Density-matrix bounds for dioxygen difluoride (FOOF) as it twists about O1–O2, (6e, 6o)

The model geometry is C2, with these bond lengths in Å: O1–F1, O2–F2 1.47; O1–O2 1.24. Angle: F1–O1–O2 109°. Dihedral: F1–O1–O2–F2 −87°. From there the two halves turn rigidly about O1–O2, until the dihedral F1–O1–O2–F2 is θ = 0°, 30°, 60°, 90°, 120°, 150° and 180°. At each point H is the Coulomb Hamiltonian of 6 electrons in the 6 natural orbitals of a ¹A CASSCF/cc-pVDZ solution, with 14 inner orbitals (7 a, 7 b) kept full. This finite model is defined by its integrals in double precision, and its lower bounds say nothing about the continuum.

Orbitals at 90° (C2 labels; main atomic weights):
1 (a): σ(O1–O2); O 2p 96%
2 (a): σ(O–F); F 2p 55%, O 2p 44%
3 (b): σ(O–F); F 2p 56%, O 2p 44%
4 (b): σ*(O–F); O 2p 51%, F 2p 41%
5 (a): σ*(O–F); O 2p 52%, F 2p 40%
6 (b): σ*(O1–O2); O 2p 77%, O 2s 16%

E(θ) is H's lowest singlet eigenvalue, in millihartree (mEh) from −348.223 hartree. The correlation energy will mean its depth below the restricted Hartree–Fock solution of H that is reached from Φ, the closed-shell determinant of these orbitals with most weight in that state. How do the lower bounds hold up along this path, and do MP2 or coupled cluster fall below them?

Energy bounds are rounded outwards (lower ones down, upper ones up), and MP2, CCSD and CCSD(T) energies towards E. The bounds' gaps, and the percentages that follow, come from the printed numbers.

⟨H⟩ is linear in the one- and two-electron density matrices (the moments), so its minimum under conditions that every state obeys is a lower bound, here certified in interval arithmetic. The minimizing moments are called the optimum. With annihilators a, occupations n = a†a and their total N, ⟨B†B⟩ ≥ 0 for any linear combination B of monomials aa (D), a†a† (Q) or a†a (G). For aaa (T1) or a†aa (T2), the three-electron terms cancel in ⟨B†B + BB†⟩ ≥ 0. The moments are spin-invariant, and obey the sum rules ⟨X(N − 6)⟩ = ⟨XS_z⟩ = 0 for X = 1 or a†a.

Full CI gives the trial state Ψ (¹A), which is numerically exact, so the gaps below are the lower bounds' own slack.
θ | natural occupations | weight of Φ | correlation energy | E ≤
0° | 1.97 1.90 1.86 0.14 0.10 0.03 | 0.87 | 173 | −119.092
30° | 1.97 1.89 1.87 0.13 0.10 0.03 | 0.87 | 172 | −138.606
60° | 1.97 1.89 1.88 0.12 0.11 0.03 | 0.87 | 170 | −163.100
90° | 1.97 1.88 1.88 0.12 0.12 0.03 | 0.87 | 169 | −169.930
120° | 1.97 1.88 1.88 0.13 0.11 0.03 | 0.87 | 171 | −159.115
150° | 1.97 1.89 1.86 0.14 0.10 0.03 | 0.87 | 174 | −135.988
180° | 1.97 1.90 1.85 0.15 0.09 0.03 | 0.86 | 175 | −120.597

Lower bounds, with each gap as a share of the correlation energy:
θ | DQ | DQG | DQG+T1 | DQG+T1+T2
0° | −642 (302%) | −130.11 (6.4%) | −122.05 (1.7%) | −119.589 (0.29%)
30° | −610 (274%) | −146.38 (4.5%) | −140.93 (1.4%) | −138.977 (0.22%)
60° | −587 (249%) | −168.82 (3.4%) | −164.890 (1.1%) | −163.385 (0.17%)
90° | −575 (240%) | −175.13 (3.1%) | −171.589 (0.98%) | −170.176 (0.15%)
120° | −563 (236%) | −164.62 (3.2%) | −160.736 (0.95%) | −159.332 (0.13%)
150° | −567 (248%) | −143.66 (4.4%) | −137.976 (1.1%) | −136.278 (0.17%)
180° | −595 (271%) | −132.07 (6.6%) | −123.26 (1.5%) | −121.027 (0.25%)
mean seconds | 0.04 | 0.08 | 0.1 | 0.6

Next is the DQG optimum, uncertified. An eigenvalue is the least value of a condition's mean square over B with coefficients of norm 1 (– if above −10⁻⁵).
θ | DQG gap | largest difference from Ψ's occupations | T1 eigenvalue | T2 eigenvalue | gap closed by T1
0° | 11.018 | 0.012 | −0.012 | −0.017 | 73%
30° | 7.774 | 0.0097 | −0.0075 | −0.011 | 70%
60° | 5.72 | 0.0051 | −0.0057 | −0.0093 | 69%
90° | 5.20 | 0.0037 | −0.0052 | −0.0088 | 68%
120° | 5.505 | 0.0049 | −0.0051 | −0.0083 | 71%
150° | 7.672 | 0.0097 | −0.0073 | −0.010 | 74%
180° | 11.473 | 0.014 | −0.012 | −0.017 | 77%

At 0°, Ψ has the leading weights |222000⟩ 0.869, |211110⟩ 0.050, |220200⟩ 0.031 (digits are occupations of that point's natural orbitals, in order). The DQG optimum violates T1, for example on orbitals 2 [mixed], 3 [σ(O–F)] and 4 [σ*(O–F)]. Take B₁ = a₄↑a₃↓a₂↑ and B₂ = a₄↓a₃↑a₂↑ (braces are anticommutators).
rounded mean of | Ψ | DQG
{B₁†, B₁} = n₂↑n₃↓n₄↑ + (1−n₂↑)(1−n₃↓)(1−n₄↑) = 1 − n₂↑ − n₃↓ − n₄↑ + n₂↑n₃↓ + n₂↑n₄↑ + n₃↓n₄↑ | 0.020 | 0.007
{B₂†, B₂} = n₂↑n₃↑n₄↓ + (1−n₂↑)(1−n₃↑)(1−n₄↓) | 0.002 | −0.002
{B₁†, B₂} = [n₂↑ + (1−n₂↑)]a†₃↓a†₄↑a₄↓a₃↑ = a†₃↓a†₄↑a₄↓a₃↑ | 0.005 | 0.009
The last column's −0.002 for B₂ is already impossible, and the cross term makes it worse. For B = B₁ − B₂, ⟨B†B + BB†⟩ = 0.007 − 0.002 − 2×0.009 = −0.013, against 0.012 in Ψ. Alone, this 2×2 block, the better of two tried, gives E ≥ −129.67, closing 4.0% of the gap.

At 90°, Ψ has the leading weights |222000⟩ 0.873, |211110⟩ 0.053, |220200⟩ 0.016. The DQG optimum violates T2, for example on orbitals 1 [σ(O1–O2)], 2 [σ(O–F)], 4 [σ*(O–F)] and 6 [σ*(O1–O2)]. Take B₁ = a†₂↓a₄↑a₁↑ and B₂ = a†₁↓a₆↑a₁↑.
rounded mean of | Ψ | DQG
{B₁†, B₁} = n₁↑(1−n₂↓)n₄↑ + (1−n₁↑)n₂↓(1−n₄↑) = n₂↓ − n₁↑n₂↓ + n₁↑n₄↑ − n₂↓n₄↑ | 0.0417 | 0.0336
{B₂†, B₂} = n₁↑(1−n₁↓)n₆↑ + (1−n₁↑)n₁↓(1−n₆↑) | 0.0008 | 0.0001
{B₁†, B₂} = −[n₁↑ + (1−n₁↑)]a†₁↓a†₄↑a₆↑a₂↓ = −a†₁↓a†₄↑a₆↑a₂↓ | 0.0045 | 0.0098
In the last column the cross term's size exceeds the Cauchy–Schwarz limit √(0.0336×0.0001) = 0.0018. For B = B₁ − 3B₂, ⟨B†B + BB†⟩ = 0.0336 + 9×0.0001 − 6×0.0098 = −0.0243, against 0.0219 in Ψ. Alone, this 2×2 block gives E ≥ −174.38, closing 14% of the gap.

That optimum also violates T1, for example on orbitals 1 [σ(O1–O2)], 4 [σ*(O–F)] and 6 [σ*(O1–O2)]. For B = a₆↑a₄↑a₁↑, {B†, B} = n₁↑n₄↑n₆↑ + (1−n₁↑)(1−n₄↑)(1−n₆↑) = 1 − n₁↑ − n₄↑ − n₆↑ + n₁↑n₄↑ + n₁↑n₆↑ + n₄↑n₆↑ has the mean 0.0002 in Ψ, but −0.0020 in that optimum. Alone, this inequality gives E ≥ −175.03, closing 1.9% of the gap.

At 180°, where the DQG gap is largest in mEh, Ψ has the leading weights |222000⟩ 0.865, |211110⟩ 0.050, |220200⟩ 0.037. The DQG optimum violates T1, for example on orbitals 2 [mixed], 3 [σ(O–F)] and 4 [σ*(O–F)]. Take B₁ = a₄↑a₃↓a₂↑ and B₂ = a₄↓a₃↑a₂↑.
rounded mean of | Ψ | DQG
{B₁†, B₁} = n₂↑n₃↓n₄↑ + (1−n₂↑)(1−n₃↓)(1−n₄↑) = 1 − n₂↑ − n₃↓ − n₄↑ + n₂↑n₃↓ + n₂↑n₄↑ + n₃↓n₄↑ | 0.0211 | 0.0098
{B₂†, B₂} = n₂↑n₃↑n₄↓ + (1−n₂↑)(1−n₃↑)(1−n₄↓) | 0.0016 | −0.0013
{B₁†, B₂} = [n₂↑ + (1−n₂↑)]a†₃↓a†₄↑a₄↓a₃↑ = a†₃↓a†₄↑a₄↓a₃↑ | 0.0041 | 0.0076
The last column's −0.0013 for B₂ is already impossible, and the cross term makes it worse. For B = B₁ − B₂, ⟨B†B + BB†⟩ = 0.0098 − 0.0013 − 2×0.0076 = −0.0067, against 0.0145 in Ψ. Alone, this 2×2 block gives E ≥ −131.79, closing 2.4% of the gap.

That optimum also violates T2, for example on orbitals 2 [mixed], 3 [σ(O–F)] and 4 [σ*(O–F)]. Take B₁ = a†₄↓a₄↑a₂↑ and B₂ = a†₃↓a₃↑a₂↑.
rounded mean of | Ψ | DQG
{B₁†, B₁} = n₂↑n₄↑(1−n₄↓) + (1−n₂↑)(1−n₄↑)n₄↓ = n₄↓ + n₂↑n₄↑ − n₂↑n₄↓ − n₄↑n₄↓ | 0.0214 | 0.0096
{B₂†, B₂} = n₂↑n₃↑(1−n₃↓) + (1−n₂↑)(1−n₃↑)n₃↓ | 0.0015 | 0.0005
{B₁†, B₂} = [n₂↑ + (1−n₂↑)]a†₃↓a†₄↑a₄↓a₃↑ = a†₃↓a†₄↑a₄↓a₃↑ | 0.0041 | 0.0076
In the last column the cross term's size exceeds the Cauchy–Schwarz limit √(0.0096×0.0005) = 0.0022. For B = B₁ − B₂, ⟨B†B + BB†⟩ = 0.0096 + 0.0005 − 2×0.0076 = −0.0051, against 0.0147 in Ψ. Alone, this 2×2 block gives E ≥ −131.91, closing 1.4% of the gap.

MP2, CCSD (iterated from the CISD amplitudes) and CCSD(T) are floating-point values for the same H, on the restricted Hartree–Fock solution that Φ relaxes to.
θ | HOMO–LUMO gap (hartree) | MP2 | CCSD | CCSD(T)
0° | 0.75 | −61.2 | −117.26 | −118.56
30° | 0.78 | −80.4 | −137.26 | −138.20
60° | 0.84 | −104.9 | −162.28 | −162.89
90° | 0.87 | −111.5 | −169.33 | −169.806
120° | 0.83 | −99.5 | −158.45 | −158.969
150° | 0.77 | −75.4 | −134.88 | −135.69
180° | 0.73 | −60.0 | −119.09 | −120.23
All the values shown lie above the upper bounds, and so above E.

One point's lower bound and another's upper bound enclose E(0°) − E(90°), which the trial energies put at 50.838.
conditions | at least | at most | width over that
DQG | −130.11 − (−169.930) = 39.82 | −119.092 − (−175.13) = 56.038 | 32%
DQG+T1 | −122.05 − (−169.930) = 47.88 | −119.092 − (−171.589) = 52.497 | 9.1%
DQG+T1+T2 | −119.589 − (−169.930) = 50.341 | −119.092 − (−170.176) = 51.084 | 1.5%
DQG proves that 90° is the lowest of these points in this orbital space, whereas DQ cannot rule out 0°, 30°, 60°, 120°, 150° or 180°.